He⁺ beside a point charge of −3 at a separation of 4: a two-sided bound from Temple's inequality, and the terms that raise the lower bound

An electron moves around two fixed point charges on the z axis: A, of charge 2, at z = −2, and B, of charge −3, at z = 2. Its distances are a from A and b from B. E is the ground-state energy. In atomic units, without the constant Coulomb energy between A and B,
  H = −∇²/2 + V, with V = 3/b − 2/a.
The task is to bound E from both sides, without a basis set. Proved bounds are rounded outwards at each step, starting from unrounded values. The window and the final percentages come from the printed energies, and a number after “at most” is rounded up.

The configurations are |a − b| ≤ 4 ≤ a + b. Let c = (a² + b² − 16)/(2ab), the cosine of the angle between the directions to A and B. The lowest state is unique and has no nodes, so it is a function of a and b. With Δ = ∇²,
  |∇a|² = 1, |∇b|² = 1, ∇a·∇b = c, Δa = 2/a, Δb = 2/b.

Let E₁ be the next level among states of this form, or the start of their continuum if there is none. On these states (H − E)(H − E₁) ≥ 0, as no level lies between. For a trial state with mean ⟨H⟩ < E₁ and variance σ² = ⟨H²⟩ − ⟨H⟩², that gives
  ⟨H⟩ − σ²/(E₁ − ⟨H⟩) ≤ E ≤ ⟨H⟩ (Temple's inequality).
E₁ may be replaced by a proved lower bound that is still above ⟨H⟩, but not by a variational estimate, which is too high. So first bound E₁ from below.

Leaving out the nonnegative term 3/b can only lower each level. What is left is K = −∇²/2 − 2/a. This is hydrogen-like, with levels −2/n², and among all states with this angular momentum about the axis there is one with n = 1 below those with n = 2. This proves E₁ ≥ −0.5.

So use E₁ ≥ −0.5. Now take ψ = P exp(−S). For any function g,
  H(g exp(−S)) = (Wg + ∇S·∇g − Δg/2) exp(−S), with W = V + ΔS/2 − |∇S|²/2.
The variance is the mean square of Hψ/ψ − ⟨H⟩, the deviation of the local energy. Each round shows how much of it lies in a few regions, but chooses its term by scanning a fixed list of 19 terms for P and 3 for S. A constant in a denominator is tried at two values, and the better is used. Terms are ranked by the lower bound that they give. The best term, one of the next four, the one with the lowest ⟨H⟩ and a few drawn at random are shortlisted and optimized more thoroughly, and the best of them is kept. A large variational calculation, which is no part of the proof, is done first to set the regions and the constants, to measure gains and to judge when to stop.
The tables below are only computed. Those of the shortlists use unrounded values, and leave out near-ties with the best. For each state that is kept, P is optimized again after S is rounded, and ⟨H⟩ and σ² are enclosed by quadrature with rigorous error bounds.

Start with S = 2.002a − 0.06b and P = 1. The local energy is
  W = 0.002/a + 2.94/b − 2.005802 + 0.12012c,
so its mean and variance follow from those of its terms, which are shown rounded:
  term | mean | covariances with the terms so far
  1/a | 1.99277 | 3.983
  1/b | 0.2481408 | 0.00185, 0.001015
  c | 0.153917 | −0.102, −0.01512, 0.3213
Then ⟨H⟩ ≈ −1.253794 and σ² ≤ 0.00272. Temple's correction is at most 0.00272/0.753 ≤ 0.00362, which proves −1.25742 ≤ E ≤ −1.25379.

Round 1. Of four regions, which may overlap, those with the most variance are:
  region | probability | share of σ² | mean deviation there
  a < 0.25 | 8% | 8% | within ±0.0005
  a > 1.5 | 6% | 51% | within ±0.005
  c < −0.7 | 10% | 36% | 0.016
With S = αa + βb, some shortlisted terms for P have these values of ∇S·∇g − Δg/2:
  g = (a − b)²: −2(a − b)/a + 2(a − b)/b + 2(c − 1) + 2α(1 − c)(a − b) + 2β(a − b)(c − 1)
  g = b: −1/b + β + αc
  g = a²: −3 + 2αa + 2βac
  g = ab: −a/b − b/a − c + αb + βa + αac + βbc
With all the parameters optimized again for each shortlisted term:
  term | its coefficient | ⟨H⟩ | σ² | lower bound
  (a − b)² in P | −0.010 | −1.254489 | 9.46×10⁻⁴ | −1.25574
  b in P | 0.61 | −1.253805 | 0.00250 | −1.25712
  (a − b)³ in S | −0.0015 | −1.254456 | 0.00105 | −1.25585
  a² in P | −0.0072 | −1.253848 | 0.00260 | −1.25729
  ab in P | 0.046 | −1.254736 | 4.42×10⁻⁴ | −1.25532
Keep ab in P. Rounded, S = 2.18a − 0.05b and P = 1 + 0.046ab.
Then ⟨H⟩ ≈ −1.2547477 and σ² ≤ 4.38×10⁻⁴. Temple's correction is at most 4.38×10⁻⁴/0.754 ≤ 5.81×10⁻⁴, which proves −1.255329 ≤ E ≤ −1.254747.

Round 2. Of four regions, which may overlap, those with the most variance are:
  region | probability | share of σ² | mean deviation there
  a < 0.25 | 8% | 7% | 0.009
  a > 1.5 | 6% | 58% | −0.025
  c < −0.7 | 10% | 20% | 0.005
With S = αa + βb, some shortlisted terms for P have these values of ∇S·∇g − Δg/2:
  g = (a − b)⁴: −4(a − b)³/a + 4(a − b)³/b + 12(a − b)²(c − 1) + 4α(1 − c)(a − b)³ + 4β(a − b)³(c − 1)
  g = 1/(2 + a): 1/(a(2 + a)²) − α/(2 + a)² − βc/(2 + a)² − 1/(2 + a)³
  g = a: −1/a + α + βc
  g = a(a − b)²: 2a²/b − 9a − b²/a + 6b + 4ac − 2bc + 3αa² − 4αab + αb² − 2βa² + 2βab − 2αa²c + 2αabc + 3βa²c − 4βabc + βb²c
With all the parameters optimized again for each shortlisted term:
  term | its coefficient | ⟨H⟩ | σ² | lower bound
  (a − b)⁴ in P | no gain (meaning under about 1% of what is left to gain)
  1/(2 + a) in P | 0.20 | −1.2548575 | 1.90×10⁻⁴ | −1.255109
  a in P | −0.27 | −1.2548811 | 9.65×10⁻⁵ | −1.255009
  a² in P | 0.022 | −1.2548228 | 2.69×10⁻⁴ | −1.255179
  a(a − b)² in P | −0.0055 | −1.2548470 | 1.42×10⁻⁴ | −1.255035
Keep a in P. Rounded, S = 1.89a − 0.049b and P = 1 + 0.0403ab − 0.27a.
Then ⟨H⟩ ≈ −1.2548808 and σ² ≤ 9.76×10⁻⁵. Temple's correction is at most 9.76×10⁻⁵/0.754 ≤ 1.30×10⁻⁴, which proves −1.255011 ≤ E ≤ −1.254880.

Round 3. Of four regions, which may overlap, those with the most variance are:
  region | probability | share of σ² | mean deviation there
  a < 0.25 | 8% | 5% | −0.0006
  a > 1.5 | 7% | 65% | 0.014
  c < −0.7 | 9% | 18% | 0.005
With S = αa + βb, some shortlisted terms for P have these values of ∇S·∇g − Δg/2:
  g = 1/(10 + b)²: 2/(b(10 + b)³) − 2β/(10 + b)³ − 2αc/(10 + b)³ − 3/(10 + b)⁴
  g = 1/(10 + a + b): 1/(a(10 + a + b)²) + 1/(b(10 + a + b)²) − α(1 + c)/(10 + a + b)² − β(1 + c)/(10 + a + b)² − 2(1 + c)/(10 + a + b)³
With all the parameters optimized again for each shortlisted term:
  term | its coefficient | ⟨H⟩ | σ² | lower bound
  1/(10 + b)² in P | −39 | −1.25491453 | 2.75×10⁻⁵ | −1.2549509
  1/(10 + a + b) in P | −6.0 | −1.25491944 | 1.71×10⁻⁵ | −1.2549421
  a(a − b)² in P | −0.0039 | −1.25489353 | 8.44×10⁻⁵ | −1.2550053
  b in P | 0.11 | −1.25491792 | 2.25×10⁻⁵ | −1.2549478
Keep 1/(10 + a + b) in P. Rounded, S = 1.98a + 0.007b and P = 1 + 0.0292ab − 0.1584a − 6/(10 + a + b).
Then ⟨H⟩ ≈ −1.25491938 and σ² ≤ 1.72×10⁻⁵. Temple's correction is at most 1.72×10⁻⁵/0.754 ≤ 2.29×10⁻⁵, which proves −1.2549423 ≤ E ≤ −1.2549193.

Round 4. Of four regions, which may overlap, those with the most variance are:
  region | probability | share of σ² | mean deviation there
  a < 0.25 | 8% | 5% | 0.0012
  a > 1.5 | 7% | 71% | 0.010
  c < −0.7 | 9% | 9% | −0.0027
With S = αa + βb, some shortlisted terms for P have these values of ∇S·∇g − Δg/2:
  g = 1/(2 + a + b): 1/(a(2 + a + b)²) + 1/(b(2 + a + b)²) − α(1 + c)/(2 + a + b)² − β(1 + c)/(2 + a + b)² − 2(1 + c)/(2 + a + b)³
  g = b²: −3 + 2βb + 2αbc
  g = 1/(2 + b)³: 3/(b(2 + b)⁴) − 3β/(2 + b)⁴ − 3αc/(2 + b)⁴ − 6/(2 + b)⁵
With all the parameters optimized again for each shortlisted term:
  term | its coefficient | ⟨H⟩ | σ² | lower bound
  1/(2 + a + b) in P | 0.67 | −1.25492214 | 1.20×10⁻⁵ | −1.2549380
  (a − b)⁴ in S | −0.000041 | −1.25491938 | 1.66×10⁻⁵ | −1.2549414
  b² in P | 0.0027 | −1.25492090 | 1.34×10⁻⁵ | −1.2549387
  1/(2 + b)³ in P | 1.1 | −1.25492183 | 1.32×10⁻⁵ | −1.2549394
  a² in P | −0.0011 | −1.25492312 | 1.21×10⁻⁵ | −1.2549391
Keep 1/(2 + a + b) in P, although a² in P gives a lower ⟨H⟩. Rounded, S = 1.94a + 0.015b and P = 1 + 0.01946ab − 0.1338a − 9.04/(10 + a + b) + 0.64/(2 + a + b).
Then ⟨H⟩ ≈ −1.25492170 and σ² ≤ 1.25×10⁻⁵. Temple's correction is at most 1.25×10⁻⁵/0.754 ≤ 1.66×10⁻⁵, which proves −1.2549383 ≤ E ≤ −1.2549216.

Round 5. Of four regions, which may overlap, those with the most variance are:
  region | probability | share of σ² | mean deviation there
  b < 0.3 | under 0.5% | 7% | 32
  a > 1.5 | 7% | 81% | 0.007
  c < −0.7 | 9% | 14% | 0.0002
With S = αa + βb, some shortlisted terms for P have these values of ∇S·∇g − Δg/2:
  g = 1/(2 + b)²: 2/(b(2 + b)³) − 2β/(2 + b)³ − 2αc/(2 + b)³ − 3/(2 + b)⁴
With all the parameters optimized again for each shortlisted term:
  term | its coefficient | ⟨H⟩ | σ² | lower bound
  a(a − b)² in P | 0.00016 | −1.25492523 | 5.76×10⁻⁶ | −1.2549329
  1/(2 + b)² in P | 0.53 | −1.25492452 | 6.08×10⁻⁶ | −1.2549326
  (a − b)⁴ in S | 0.000021 | −1.25492499 | 6.85×10⁻⁶ | −1.2549341
  (a − b)² in S | 0.0025 | −1.25492595 | 3.60×10⁻⁶ | −1.2549307
Keep (a − b)² in S. Rounded, S = 1.94a − 0.009b + 0.0025(a − b)² and P = 1 + 0.01392ab − 0.1135a − 10.58/(10 + a + b) + 1.076/(2 + a + b).
Then ⟨H⟩ ≈ −1.254925969 and σ² ≤ 3.63×10⁻⁶. Temple's correction is at most 3.63×10⁻⁶/0.754 ≤ 4.82×10⁻⁶, which proves −1.25493079 ≤ E ≤ −1.25492596.
Only five rounds were planned, so stop here.

The window is 4.8×10⁻⁶ wide, at most 3.9×10⁻⁶ of the binding energy below the continuum at 0. The large variational calculation gives E ≈ −1.25492707 and E₁ ≤ 0 (computed). So 77% of the window lies below E, and a better bound on E₁ could cut Temple's correction by at most 40%.